Zero-energy scattering off a soft barrier

(a) In three dimensions H = −∇² + V (ħ²/2m = 1), with V = 20/r − 40 + 20r for r < 1 and V = 0 beyond. The regular zero-energy solution with ℓ = 0 has the radial part 1 − a/r outside. Enclose a.
(b) The regular zero-energy solution with ℓ = 1 has the radial part r(1 − a/r³) outside. The rest is as in (a).
(c) The regular zero-energy solution with ℓ = 2 has the radial part r²(1 − a/r⁵) outside. The rest is as in (a).

Bounds are rounded outwards (lower ones down, upper ones up). Gaps and percentages come from the rounded numbers as printed.

(a) Write that part as f. Then f + Kf = 1, where K takes each rⁿ in Vf to (n + 3 − rⁿ⁺²)/((n + 2)(n + 3)). K is positive for the product (f, g) = ∫Vfg r²dr, and a = (1, (1 + K)⁻¹1). The Born terms are mₖ = (1, Kᵏ1).

m₀ = (1, 1) = 10 − 40/3 + 5 = 5/3. As K ≥ 0, a ≤ 5/3 < 1.667.

K1 = 20/3 − 10r + 20r²/3 − 5r³/3, so m₁ = (1, K1) = 200/3 − 1400/9 + 500/3 − 100 + 100/3 − 100/21 = 400/63. Schwinger's a ≥ 2(1, g) − (g, (1 + K)g) with constant g gives a ≥ m₀²/(m₀ + m₁) = (5/3)²/(505/63) = 35/101 > 0.346.

m₂ = (K1, K1) = 4000/9 − 40000/27 + 2500 − 8000/3 + 52000/27 − 20000/21 + 625/2 − 5000/81 + 50/9 = 29675/1134. The same step on m₀ − a = (1, K(1 + K)⁻¹1) gives a ≤ m₀ − m₁²/(m₁ + m₂) = 5/3 − (400/63)²/(36875/1134) = 529/1239 < 0.427.

So 0.346 ≤ a ≤ 0.427, a gap of 21% of a itself. Numerically (uncertified) a ≈ 0.3951. On the same scale the lower bound misses it by 12%, and the upper bounds 1.667 and 0.427 by 322% and 8.1%. The partial sums of the Born series Σ(−1)ᵏmₖ are 1.67, −4.68 and 21.5, and it diverges, since its terms have begun to grow.

(b) Write that part as rf. Then f + Kf = 1, where K takes each rⁿ in Vf to ((n + 5)/3 − rⁿ⁺²)/((n + 2)(n + 5)). K is positive for the product (f, g) = (1/3)∫Vfg r⁴dr, and a = (1, (1 + K)⁻¹1).

m₀ = (1, 1) = 5/3 − 8/3 + 10/9 = 1/9. As K ≥ 0, a ≤ 1/9 < 0.1112.

K1 = 20/9 − 5r + 4r² − 10r³/9, so m₁ = (1, K1) = 100/27 − 340/27 + 1460/81 − 2540/189 + 140/27 − 200/243 = 100/1701. Schwinger's a ≥ 2(1, g) − (g, (1 + K)g) with constant g gives a ≥ m₀²/(m₀ + m₁) = (1/9)²/(289/1701) = 21/289 > 0.0726.

m₂ = (K1, K1) = 2000/243 − 10400/243 + 74650/729 − 247400/1701 + 64705/486 − 175040/2187 + 7472/243 − 18400/2673 + 500/729 = 13897/336798. The same step on m₀ − a = (1, K(1 + K)⁻¹1) gives a ≤ m₀ − m₁²/(m₁ + m₂) = 1/9 − (100/1701)²/(33697/336798) < 0.0766.

So 0.0726 ≤ a ≤ 0.0766, a gap of 5.3% of a itself. Numerically (uncertified) a ≈ 0.07585. On the same scale the lower bound misses it by 4.3%, and the upper bounds 0.1112 and 0.0766 by 47% and 0.99%. The partial sums of the Born series Σ(−1)ᵏmₖ are 0.111, 0.0523 and 0.0936.

(c) Write that part as r²f. Then f + Kf = 1, where K takes each rⁿ in Vf to ((n + 7)/5 − rⁿ⁺²)/((n + 2)(n + 7)). K is positive for the product (f, g) = (1/5)∫Vfg r⁶dr, and a = (1, (1 + K)⁻¹1).

m₀ = (1, 1) = 2/3 − 8/7 + 1/2 = 1/42. As K ≥ 0, a ≤ 1/42 < 0.023810.

K1 = 4/3 − 10r/3 + 20r²/7 − 5r³/6, so m₁ = (1, K1) = 8/9 − 24/7 + 38/7 − 830/189 + 38/21 − 10/33 = 8/2079. Schwinger's a ≥ 2(1, g) − (g, (1 + K)g) with constant g gives a ≥ m₀²/(m₀ + m₁) = (1/42)²/(115/4158) = 33/1610 > 0.020496.

m₂ = (K1, K1) = 32/27 − 64/9 + 134/7 − 5680/189 + 13228/441 − 10480/539 + 14075/1764 − 1550/819 + 25/126 = 725/756756. The same step on m₀ − a = (1, K(1 + K)⁻¹1) gives a ≤ m₀ − m₁²/(m₁ + m₂) = 1/42 − (8/2079)²/(3637/756756) < 0.020729.

So 0.020496 ≤ a ≤ 0.020729, a gap of 1.1% of a itself. Numerically (uncertified) a ≈ 0.0207050. On the same scale the lower bound misses it by 1.0%, and the upper bounds 0.023810 and 0.020729 by 15% and 0.12%. The partial sums of the Born series Σ(−1)ᵏmₖ are 0.0238, 0.0200 and 0.0209.